Bounding H² instead of H: eight Pauli strings on three qubits

Each site has a spin ½ with Pauli matrices X, Y, Z, and a string is a product of these. Enclose the lowest eigenvalue E₀ of
  (a) H = 4X₂ − 3Y₂ + 3Z₁X₂ + Z₁Z₂ + 4X₁Y₃ − 2Y₂X₃ + 4Z₂Z₃ − 2X₁Y₂Y₃
  (b) H = −2X₂ + Y₂ + 2Z₁X₂ − Z₁Z₂ − 2X₁Y₃ + 2Y₂X₃ + 2Z₂Z₃ + X₁Y₂Y₃
  (c) H = X₂ + Y₂ − 2Z₁X₂ + 2Z₁Z₂ − 2X₁Y₃ − 2Y₂X₃ + Z₂Z₃ + X₁Y₂Y₃

Bounds are rounded outwards (lower ones down, upper ones up). Percentages come from the rounded numbers as printed.

(a) A sum Σ aP of mutually anticommuting strings squares to Σ a², so it is at least −√(Σ a²). Splitting the terms into such groups,
  4X₂ − 3Y₂ + 4Z₂Z₃ ≥ −√(16 + 9 + 16) = −√41
  3Z₁X₂ + Z₁Z₂ − 2Y₂X₃ + 4X₁Y₃ ≥ −√(9 + 1 + 4 + 16) = −√30
  −2X₁Y₂Y₃ ≥ −2
and E₀ ≥ −2 − √30 − √41 ≥ −13.8804.

In H², only commuting pairs leave cross terms:
  2(4X₂)(3Z₁X₂) = 24Z₁
  2(4X₂)(4X₁Y₃) = 32X₁X₂Y₃
  2(−3Y₂)(4X₁Y₃) = −24X₁Y₂Y₃
  2(−3Y₂)(−2Y₂X₃) = 12X₃
  2(−3Y₂)(−2X₁Y₂Y₃) = 12X₁Y₃
  2(3Z₁X₂)(−2X₁Y₂Y₃) = 12Y₁Z₂Y₃
  2(Z₁Z₂)(4Z₂Z₃) = 8Z₁Z₃
  2(Z₁Z₂)(−2X₁Y₂Y₃) = −4Y₁X₂Y₃
  2(4X₁Y₃)(−2X₁Y₂Y₃) = −16Y₂
  2(−2Y₂X₃)(4Z₂Z₃) = −16X₂Y₃
  2(4Z₂Z₃)(−2X₁Y₂Y₃) = 16X₁X₂X₃
So H² = 75 + 24Z₁ + 32X₁X₂Y₃ − 24X₁Y₂Y₃ + 12X₃ + 12X₁Y₃ − 16Y₂ − 4Y₁X₂Y₃ + 12Y₁Z₂Y₃ + 8Z₁Z₃ − 16X₂Y₃ + 16X₁X₂X₃. Shifting H cancels X₁Y₂Y₃: (H − 6)² = 111 + 24Z₁ + 32X₁X₂Y₃ − 48X₂ − 12Z₁Z₂ − 36Z₁X₂ + 12X₃ − 36X₁Y₃ + 20Y₂ − 4Y₁X₂Y₃ + 12Y₁Z₂Y₃ + 8Z₁Z₃ − 16X₂Y₃ + 24Y₂X₃ + 16X₁X₂X₃ − 48Z₂Z₃.

Grouping again,
  24Z₁ + 16X₁X₂X₃ + 32X₁X₂Y₃ ≤ √(576 + 256 + 1024) = 8√29
  −48X₂ + 20Y₂ − 48Z₂Z₃ + 12Y₁Z₂Y₃ ≤ √(2304 + 400 + 2304 + 144) = 4√322
  −36Z₁X₂ − 12Z₁Z₂ + 24Y₂X₃ − 36X₁Y₃ ≤ √(1296 + 144 + 576 + 1296) = 12√23
  12X₃ + 8Z₁Z₃ − 16X₂Y₃ ≤ √(144 + 64 + 256) = 4√29
  −4Y₁X₂Y₃ ≤ 4
Thus (H − 6)² ≤ 115 + 12√23 + 12√29 + 4√322 and E₀ ≥ −11.577.

For an upper bound, take the state (unnormalized, with Z = 1 on ↑):
  (3 + i)|↑↑↑⟩ + (1 + 4i)|↑↑↓⟩ − 6|↑↓↑⟩ + (−1 − 2i)|↑↓↓⟩ − |↓↑↑⟩ + (−1 − 3i)|↓↑↓⟩ + 2|↓↓↑⟩ + i|↓↓↓⟩ on sites 1, 2 and 3, with ⟨X₂⟩ = −16/21, ⟨Y₂⟩ = 1/6, ⟨X₁Y₃⟩ = ⟨Z₁X₂⟩ = −11/21, ⟨Z₁Z₂⟩ = −5/21, ⟨Y₂X₃⟩ = 4/7, ⟨Z₂Z₃⟩ = −25/42, ⟨X₁Y₂Y₃⟩ = 1/7
This gives ⟨H⟩ = 4·(−16/21) − 3·(1/6) + 3·(−11/21) − 5/21 + 4·(−11/21) − 2·(4/7) + 4·(−25/42) − 2·(1/7) = −473/42 ≤ −11.2619.

Hence −11.577 ≤ E₀ ≤ −11.2619, a gap of 2.8% of the trial energy's depth below the spectrum's mean (at 0). Numerically (uncertified) E₀ ≈ −11.3267, so the lower bound has 79% of the slack.

(b) Grouping the terms,
  −2X₂ + Y₂ + 2Z₂Z₃ ≥ −√(4 + 1 + 4) = −3
  2Z₁X₂ − Z₁Z₂ + 2Y₂X₃ − 2X₁Y₃ ≥ −√(4 + 1 + 4 + 4) = −√13
  X₁Y₂Y₃ ≥ −1
and E₀ ≥ −4 − √13 ≥ −7.6056.

The cross terms are
  2(−2X₂)(2Z₁X₂) = −8Z₁
  2(−2X₂)(−2X₁Y₃) = 8X₁X₂Y₃
  2(Y₂)(−2X₁Y₃) = −4X₁Y₂Y₃
  2(Y₂)(2Y₂X₃) = 4X₃
  2(Y₂)(X₁Y₂Y₃) = 2X₁Y₃
  2(2Z₁X₂)(X₁Y₂Y₃) = −4Y₁Z₂Y₃
  2(−Z₁Z₂)(2Z₂Z₃) = −4Z₁Z₃
  2(−Z₁Z₂)(X₁Y₂Y₃) = −2Y₁X₂Y₃
  2(−2X₁Y₃)(X₁Y₂Y₃) = −4Y₂
  2(2Y₂X₃)(2Z₂Z₃) = 8X₂Y₃
  2(2Z₂Z₃)(X₁Y₂Y₃) = −4X₁X₂X₃
So H² = 23 − 8Z₁ + 8X₁X₂Y₃ − 4X₁Y₂Y₃ + 4X₃ + 2X₁Y₃ − 4Y₂ − 2Y₁X₂Y₃ − 4Y₁Z₂Y₃ − 4Z₁Z₃ + 8X₂Y₃ − 4X₁X₂X₃.

Grouping again,
  −8Z₁ + 8X₁X₂Y₃ − 4X₁Y₂Y₃ ≤ √(64 + 64 + 16) = 12
  −4Y₂ − 4X₁X₂X₃ + 8X₂Y₃ − 4Y₁Z₂Y₃ ≤ √(16 + 16 + 64 + 16) = 4√7
  4X₃ − 4Z₁Z₃ ≤ √(16 + 16) = 4√2
  2X₁Y₃ − 2Y₁X₂Y₃ ≤ √(4 + 4) = 2√2
Thus H² ≤ 35 + 6√2 + 4√7 and E₀ ≥ −7.3532.

For an upper bound, take the state:
  (1 + i)|↑↑↑⟩ + (−3 + 2i)|↑↑↓⟩ + |↑↓↑⟩ + (1 + 2i)|↑↓↓⟩ + (3 + 2i)|↓↑↑⟩ + 4i|↓↑↓⟩ + 7|↓↓↑⟩ + (1 + 2i)|↓↓↓⟩ on sites 1, 2 and 3, with ⟨X₂⟩ = 31/52, ⟨Y₂⟩ = ⟨Z₁X₂⟩ = ⟨Z₂Z₃⟩ = −27/52, ⟨X₁Y₃⟩ = 8/13, ⟨Z₁Z₂⟩ = 17/52, ⟨Y₂X₃⟩ = −25/52, ⟨X₁Y₂Y₃⟩ = −31/52
This gives ⟨H⟩ = −2·(31/52) − 27/52 + 2·(−27/52) − 17/52 − 2·(8/13) + 2·(−25/52) + 2·(−27/52) − 31/52 = −359/52 ≤ −6.9038.

Hence −7.3532 ≤ E₀ ≤ −6.9038, a gap of 6.5% of the trial energy's depth below the spectrum's mean (at 0). Numerically E₀ ≈ −6.9807, so the lower bound has 83% of the slack.

(c) Grouping the terms,
  X₂ + Y₂ + Z₂Z₃ ≥ −√(1 + 1 + 1) = −√3
  −2Z₁X₂ + 2Z₁Z₂ − 2Y₂X₃ − 2X₁Y₃ ≥ −√(4 + 4 + 4 + 4) = −4
  X₁Y₂Y₃ ≥ −1
and E₀ ≥ −5 − √3 ≥ −6.7321.

The cross terms are
  2(X₂)(−2Z₁X₂) = −4Z₁
  2(X₂)(−2X₁Y₃) = −4X₁X₂Y₃
  2(Y₂)(−2X₁Y₃) = −4X₁Y₂Y₃
  2(Y₂)(−2Y₂X₃) = −4X₃
  2(Y₂)(X₁Y₂Y₃) = 2X₁Y₃
  2(−2Z₁X₂)(X₁Y₂Y₃) = 4Y₁Z₂Y₃
  2(2Z₁Z₂)(Z₂Z₃) = 4Z₁Z₃
  2(2Z₁Z₂)(X₁Y₂Y₃) = 4Y₁X₂Y₃
  2(−2X₁Y₃)(X₁Y₂Y₃) = −4Y₂
  2(−2Y₂X₃)(Z₂Z₃) = −4X₂Y₃
  2(Z₂Z₃)(X₁Y₂Y₃) = −2X₁X₂X₃
So H² = 20 − 4Z₁ − 4X₁X₂Y₃ − 4X₁Y₂Y₃ − 4X₃ + 2X₁Y₃ − 4Y₂ + 4Y₁X₂Y₃ + 4Y₁Z₂Y₃ + 4Z₁Z₃ − 4X₂Y₃ − 2X₁X₂X₃.

Grouping again,
  −4Z₁ + 2X₁Y₃ + 4Y₁X₂Y₃ ≤ √(16 + 4 + 16) = 6
  −4Y₂ − 2X₁X₂X₃ − 4X₂Y₃ + 4Y₁Z₂Y₃ ≤ √(16 + 4 + 16 + 16) = 2√13
  −4X₃ − 4X₁X₂Y₃ − 4X₁Y₂Y₃ ≤ √(16 + 16 + 16) = 4√3
  4Z₁Z₃ ≤ 4
Thus H² ≤ 30 + 4√3 + 2√13 and E₀ ≥ −6.6438.

For an upper bound, take the state:
  (1 + 2i)|↑↑↑⟩ + (−1 − i)|↑↑↓⟩ + (5 − 2i)|↑↓↑⟩ + (1 + i)|↓↑↑⟩ − 7|↓↑↓⟩ − 2i|↓↓↑⟩ + (3 + 2i)|↓↓↓⟩ on sites 1, 2 and 3, with ⟨X₂⟩ = −11/26, ⟨Y₂⟩ = ⟨Z₁Z₂⟩ = −7/13, ⟨X₁Y₃⟩ = 15/26, ⟨Z₁X₂⟩ = 6/13, ⟨Y₂X₃⟩ = 5/13, ⟨Z₂Z₃⟩ = −8/13, ⟨X₁Y₂Y₃⟩ = −10/13
This gives ⟨H⟩ = −11/26 − 7/13 − 2·(6/13) + 2·(−7/13) − 2·(15/26) − 2·(5/13) − 8/13 − 10/13 = −163/26 ≤ −6.2692.

Hence −6.6438 ≤ E₀ ≤ −6.2692, a gap of 6.0% of the trial energy's depth below the spectrum's mean (at 0). Numerically E₀ ≈ −6.3320, so the lower bound has 83% of the slack.